How a Zeeman field on O1 polarizes the rest of malonaldehyde enol

Malonaldehyde enol, C₃H₄O₂, has the SMILES O/C=C\C=O, whose order numbers its heavy atoms. It is held planar, with these (y, z) in Å: O1 (1.24, 1.24), C2 (−0.08, 1.16), C3 (−0.78, −0.01), C4 (−0.06, −1.26), O5 (1.18, −1.35), H on O1 (1.58, 0.29). The other hydrogens lie on the outer bisectors, with C–H = 1.09 Å. Ĥ is the Coulomb Hamiltonian of 6 π electrons (32 more are frozen) in 5 orbitals: π₁² π₂² π₃² of Hartree–Fock (RHF) in cc-pVDZ, and the 2 virtual π combinations closest to the STO-3G space. Its rounded integrals define a finite-basis problem, not the continuum one. Energies are in Eh, with totals counted from E(RHF) = −265.654 Eh. The Fock levels are π₁ −0.599 (59% on O1), π₂ −0.532 (52% on O5), π₃ −0.361 (53% on C3), π₄ 0.168 (37% on C2) and π₅ 0.351 (34% on C3). Percentages are uncertified weights of orbitals on atoms and, below, of vectors in excitations i → a of the RHF determinant (only the largest are listed).

ψ is the lowest of 50 ¹A′ states (in Cs), with energy E₀. Let O_b be the π spin S_z on atom b, in Löwdin-orthogonalized projections of the valence STO-3G functions. Adding −εO_a to Ĥ, where a is O1, changes ⟨O_b⟩ by εR_b to first order. Bound R_b, first when b is C3. Bounds are rounded outwards. Widths are taken from the printed bounds; other table entries, intermediate steps and diagnostics use unrounded values.

As an exception, the self-response's ratio to the uncoupled one comes from the printed numbers. Its range is rounded outwards.

R_b = 2⟨f|K⁻¹|g⟩, where K = Ĥ − E₀, and f and g are O_aψ and O_bψ, both triplets. An untimed diagonalization, then verified, supplies ψ and the gap in K ⪰ Δ for each symmetry in which f has a part:
symmetry | states | lowest state | Δ | f consists of | ‖f‖ | ‖g‖ | ⟨f, g⟩
³A′ | 45 | 82% π₃ → π₄ | 0.196 | 44% π₁ → π₄ and 19% π₁ → π₅ | 0.2117 | 0.3836 | −0.0136

For any x and y, with residuals r = f − Kx and s = g − Ky, J = ⟨f, y⟩ + ⟨x, s⟩ is off by ⟨r|K⁻¹|s⟩. As ‖2K⁻¹ − 1/Δ‖ ≤ 1/Δ, R_b lies in 2J + (⟨r, s⟩ ± ‖r‖‖s‖)/Δ (Barnsley–Robinson). With x = y = 0 this is (−0.01358 ± 0.2117×0.3836)/0.196 ≈ [−0.49, 0.35]. Taking x = f/ω, with f's mean excitation energy ω = 0.422, and y likewise, gives −0.1273 + (−0.001791 ± 0.05395×0.1386)/0.196 ≈ [−0.175, −0.098]. Later rows make J stationary in larger spaces: the span of O_cψ over all atoms c, or excitations of the determinant. Widths are relative to the uncertified R_b = −0.154.
x and y | dimension | ms | 2J | centre shift | ± | R_b | relative width | R_a
x = y = 0 | 0 | 0.4 | 0 | −0.069 | 0.414 | [−0.49, 0.35] | 545% | [0.00, 0.46]
x ∝ f, y ∝ g | 1 | 0.3 | −0.1273 | −0.0091 | 0.0381 | [−0.175, −0.098] | 50% | [0.212, 0.242]
span of all O_cψ | 4 | 0.5 | −0.1564 | 0.0031 | 0.0112 | [−0.165, −0.142] | 15% | [0.225, 0.240]
singles | 6 | 0.4 | −0.132 | −0.053 | 0.145 | [−0.33, −0.03] | 195% | [0.21, 0.34]
up to doubles | 24 | 0.3 | −0.136 | −0.05 | 0.131 | [−0.32, −0.05] | 175% | [0.21, 0.32]
up to triples | 42 | 0.3 | −0.15424 | 0.00068 | 0.00071 | [−0.1543, −0.1528] | 0.97% | [0.22940, 0.23030]

2J is no bound off the diagonal: it is too high in the row 'x ∝ f, y ∝ g' and too low in 'span of all O_cψ'. The 4 vectors made from the correlated ψ give an interval 12 times narrower than the 24 excitations of the determinant.

For all atoms, beside the uncertified sum over uncoupled RHF orbitals:
b | bonds from O1 | ⟨f, g⟩ | uncoupled | x ∝ f, y ∝ g | span of all O_cψ | up to triples | first of all the trial spaces to fix the sign
O1 | 0 | 0.0448 | 0.115 | [0.212, 0.242] | [0.225, 0.240] | [0.22940, 0.23030] | x ∝ f, y ∝ g
C2 | 1 | −0.0273 | −0.052 | [−0.092, −0.002] | [−0.038, −0.011] | [−0.0238, −0.0214] | x ∝ f, y ∝ g
C3 | 2 | −0.0136 | −0.043 | [−0.175, −0.098] | [−0.165, −0.142] | [−0.1543, −0.1528] | x ∝ f, y ∝ g
C4 | 3 | −0.0012 | −0.010 | [−0.051, 0.020] | [−0.028, 0.007] | [−0.00878, −0.00816] | up to triples
O5 | 4 | −0.0027 | −0.010 | [−0.064, −0.007] | [−0.059, −0.030] | [−0.04566, −0.04482] | x ∝ f, y ∝ g

Alternation of the sign with the number of bonds provably fails at C3 and O5. By the best bounds on R_a, the self-response is 1.99 to 2.01 times the uncoupled one.